The order of the low levels of BH⁴⁺ at R = 3 bohr

Two electrons move in the continuum around fixed nuclei: B and H are a distance R apart, where R = 3. In atomic units Ĥ = h₁ + h₂ + 1/r₁₂, with h = −∇²/2 − 5/r_B − 1/r_H. Energies omit the nuclear repulsion, 5/3 ≈ 1.667. The point group is C∞v, of whose rotations about the z axis only multiples of 45° are used to sort the states. Levels are numbered 1¹Σ⁺, 2¹Σ⁺, … in each sector. How much of their order can be proved?

Bounds are rounded outwards (lower ones down, upper ones up). Gaps come from the printed numbers.

The states of h below −0.9 are counted by the eigenvalues above 1 of its Birman–Schwinger kernel. Expanding that in 1300 Sturmians, with a bound on the rest, shows that eigenvalue number 31 is at most 0.968, so there are only 30: 10×σ + 6×π + 3×δ + φ. Gaussian orbitals |i⟩ approximate those, and 5×σ + 3×π + δ more allow for correlation. Bounds on their residuals prove h ≥ Σ eᵢ|i⟩⟨i| − 0.9(1 − P), where P projects on all 43. These are the main ones used below, with their radius about the centre of charge, their mean inverse distance from each kind of centre (which shows where they sit) and their e:

orbital | √⟨r²⟩ | ⟨1/r_B⟩ | ⟨1/r_H⟩ | e
1σ | 0.608 | 5.00 | 0.33 | −12.836
2σ | 1.04 | 1.23 | 0.42 | −3.541
1π | 1.19 | 1.25 | 0.33 | −3.451
3σ | 1.51 | 1.26 | 0.28 | −3.401
4σ | 2.4 | 0.49 | 1.04 | −2.175
2π | 2.2 | 0.56 | 0.42 | −1.785
5σ | 2.5 | 0.56 | 0.31 | −1.690
1δ | 2.2 | 0.57 | 0.30 | −1.683
3π | 2.7 | 0.57 | 0.25 | −1.632
6σ | 3.0 | 0.57 | 0.21 | −1.597

Without repulsion a configuration has its bare energy, the sum of its e. A state with an electron outside P is only known to lie above −12.836 − 0.9 = −13.736, a ceiling on every bound from these orbitals. Bazley's projection restores part of the repulsion: by Cauchy–Schwarz, 1/r₁₂ is at least the operator that is (Q r₁₂ Q)⁻¹ on a set Q of configurations and 0 elsewhere, so that replacement lowers every level. Here Q holds all 1849 products, and the true Ĥ in the same space gives upper bounds (41 s). Each gap is relative to the level's distance below the one-electron ion at −12.833.

level | leading configuration (uncertified) | its bare energy | lower | upper | gap
1¹Σ⁺ | (1σ)² 98% | −12.836 − 12.836 = −25.672 | −22.884 | −22.690 | 2.0%
1³Σ⁺ | 1σ 2σ 82% | −12.836 − 3.541 = −16.377 | −15.456 | −15.446 | 0.38%
2¹Σ⁺ | 1σ 2σ 86% | −12.836 − 3.541 = −16.377 | −15.345 | −15.314 | 1.2%
2³Σ⁺ | 1σ 3σ 82% | −12.836 − 3.401 = −16.237 | −15.245 | −15.233 | 0.50%
1³Π | 1σ 1π 96% | −12.836 − 3.451 = −16.287 | −15.240 | −15.228 | 0.50%
1¹Π | 1σ 1π 93% | −12.836 − 3.451 = −16.287 | −15.156 | −15.130 | 1.1%
3¹Σ⁺ | 1σ 3σ 88% | −12.836 − 3.401 = −16.237 | −15.149 | −15.119 | 1.3%
3³Σ⁺ | 1σ 4σ 92% | −12.836 − 2.175 = −15.011 | −14.571 | −14.560 | 0.64%
4¹Σ⁺ | 1σ 4σ 88% | −12.836 − 2.175 = −15.011 | −14.550 | −14.533 | 1.0%
2³Π | 1σ 2π 90% | −12.836 − 1.785 = −14.621 | −14.128 | −14.113 | 1.2%
2¹Π | 1σ 2π 88% | −12.836 − 1.785 = −14.621 | −14.119 | −14.101 | 1.4%
4³Σ⁺ | 1σ 5σ 86% | −12.836 − 1.690 = −14.526 | −14.053 | −14.039 | 1.2%
5¹Σ⁺ | 1σ 5σ 87% | −12.836 − 1.690 = −14.526 | −14.035 | −14.015 | 1.7%
1³Δ | 1σ 1δ 92% | −12.836 − 1.683 = −14.519 | −14.011 | −13.994 | 1.5%
1¹Δ | 1σ 1δ 92% | −12.836 − 1.683 = −14.519 | −14.010 | −13.994 | 1.4%
3³Π | 1σ 3π 89% | −12.836 − 1.632 = −14.468 | −13.972 | −13.957 | 1.3%
5³Σ⁺ | 1σ 6σ 85% | −12.836 − 1.597 = −14.433 | −13.957 | −13.943 | 1.3%
3¹Π | 1σ 3π 84% | −12.836 − 1.632 = −14.468 | −13.955 | −13.936 | 1.7%

The same calculation puts every other level at −13.932 or above, so exactly 5·1 + 4·2 + 5·3 + 4·6 = 52 states lie lower, counting each level's spin and spatial degeneracy. The proved order is 1¹Σ⁺ < 1³Σ⁺ < 2¹Σ⁺ < {2³Σ⁺, 1³Π} < {1¹Π, 3¹Σ⁺} < 3³Σ⁺ < 4¹Σ⁺ < {2³Π, 2¹Π} < 4³Σ⁺ < 5¹Σ⁺ < {1³Δ, 1¹Δ} < {3³Π, 5³Σ⁺, 3¹Π}, with chains of overlapping enclosures in braces. Within braces, 3³Π lies below 3¹Π. Repulsion puts 2³Σ⁺ below 1¹Π, although 1σ 3σ starts 0.050 above 1σ 1π.

Separate Temple–Lehmann bounds with correlated Gaussians, listed only where they beat Bazley's and at least halve the gap, narrow 1¹Σ⁺ to [−22.6977835, −22.6977610], 1³Σ⁺ to [−15.44819, −15.44780], 2¹Σ⁺ to [−15.3192, −15.3175], 2³Σ⁺ to [−15.23567, −15.23491], 1³Π to [−15.230489, −15.229696], 1¹Π to [−15.133893, −15.132933], 3¹Σ⁺ to [−15.1253, −15.1223] and 3³Σ⁺ to [−14.5658, −14.5629]. That sharpens the order to 1¹Σ⁺ < 1³Σ⁺ < 2¹Σ⁺ < 2³Σ⁺ < 1³Π < 1¹Π < 3¹Σ⁺ < 3³Σ⁺ < 4¹Σ⁺ < {2³Π, 2¹Π} < 4³Σ⁺ < 5¹Σ⁺ < {1³Δ, 1¹Δ} < {3³Π, 5³Σ⁺, 3¹Π}. Within braces, 3³Π lies below 3¹Π.

Where one configuration makes up at least half of both a triplet and a singlet of the same symmetry, the best of these enclosures test Hund's rule. The means are those of the pure configuration in each spin:

configuration | levels | ⟨r₁₂⟩ | ⟨1/r₁₂⟩ | singlet − triplet | lower level
1σ 2σ | 1³Σ⁺, 2¹Σ⁺ | 1.18, 1.14 | 1.03, 1.21 | [0.12860, 0.13069] | triplet
1σ 3σ | 2³Σ⁺, 3¹Σ⁺ | 1.17, 1.13 | 1.03, 1.23 | [0.10961, 0.11337] | triplet
1σ 1π | 1³Π, 1¹Π | 1.07, 1.02 | 1.13, 1.30 | [0.095803, 0.097556] | triplet
1σ 4σ | 3³Σ⁺, 4¹Σ⁺ | 2.65, 2.64 | 0.459, 0.485 | [0.0129, 0.0328] | triplet
1σ 2π | 2³Π, 2¹Π | 2.25, 2.24 | 0.544, 0.561 | [−0.006, 0.027] | undecided
1σ 5σ | 4³Σ⁺, 5¹Σ⁺ | 2.32, 2.32 | 0.529, 0.554 | [0.004, 0.038] | triplet
1σ 1δ | 1³Δ, 1¹Δ | 2.07, 2.07 | 0.566, 0.569 | [−0.016, 0.017] | undecided
1σ 3π | 3³Π, 3¹Π | 2.33, 2.33 | 0.545, 0.578 | [0.002, 0.036] | triplet